Temple and Schur bounds for Cu₄ as a cubane

All 4 sites are Cu²⁺ (s = 1/2). H = Σ J Sᵢ·Sⱼ over 6 bonds (model values, cm⁻¹):
J = 40 on 1–3
J = 30 on 1–2, 1–4, 2–4, 3–4
J = 25 on 2–3
Bound E(S), the lowest energy of total spin S, and find the ground state's spin.

Bounds are rounded outwards (lower ones down, upper ones up), and the squared elements w and the terms of Schur's sum are rounded up. Errors and differences come from the printed numbers.

With S(…) summing spins, H is H₀ = 40 S₁·S₃ + 30 S(1,3)·S₄ + 30 S(1,3,4)·S₂ plus V = −5 S₂·S₃. If S(1,3) and S(1,3,4) have spins a and b, H₀ has Kambe's levels ε = 5 a(a+1) + 15 S(S+1) − 52.5. Also −5 S₂·S₃ ≥ −5×(1/2)×(1/2) = −1.25.

By Weyl, a sector's nth level is at least its nth ε − 1.25; ρ is this bound for n = 2. Its first Kambe state has ⟨H⟩ = η ≥ E, where each bond of V adds J × projection factors × the dot product of the groups it joins. V's squared elements w to other states follow from 6j symbols, and only nonzero ones are listed. Temple gives E ≥ η − Σw/(ρ − η) if η < ρ. The Schur complement gives E ≥ L if L < ρ and Σ w/(ε − 1.25 − L) ≤ η − L.

S = 1, 3 multiplets: (a, b) = (0, 1/2) at ε = −22.5, (1, 1/2) at −12.5, (1, 3/2) at −12.5.
  η = −22.5 + 0 = −22.5, and ρ = −13.75.
  To (1, 1/2) at −12.5: w = 5²×1/48 < 0.5209
  To (1, 3/2) at −12.5: w = 5²×1/6 < 4.167
  Temple: E ≥ −22.5 − 4.6879/8.75 ≥ −23.036.
  Schur: L = −23.007 works, as 0.5209/9.257 + 4.167/9.257 ≤ 0.0563 + 0.4502 = 0.5065 ≤ 0.507.

S = 0, 2 multiplets: (a, b) = (0, 1/2) at ε = −52.5, (1, 1/2) at −42.5.
  η = −52.5 + 0 = −52.5, and ρ = −43.75.
  To (1, 1/2) at −42.5: w = 5²×3/16 = 4.6875
  Temple: E ≥ −52.5 − 4.6875/8.75 ≥ −53.036.
  Schur: L = −53.007 works, as 4.6875/9.257 ≤ 0.5064 ≤ 0.507.

Diagonalization certifies −22.8644 ≤ E(1) ≤ −22.8643. Errors from that upper end, relative to η − E ≈ −22.5 + 22.8643 = 0.3643, with Schur and Ritz keeping the lowest Kambe states exactly:
  Weyl: ≥ −23.75 (243%)
  Temple: ≥ −23.036 (47%)
  1 state: ≥ −23.007 (39%), ≤ −22.5 (100%)
Second-order perturbation theory, −22.5 − 0.5209/10 − 4.167/10 ≈ −22.969, is too low by 29% of η − E.

For other spins Weyl gives E(2) ≥ 46.25 from (1, 3/2). So S = 0 is lowest, by between −22.8644 + 52.5 = 29.6356 and −22.8643 + 53.007 = 30.1427 cm⁻¹.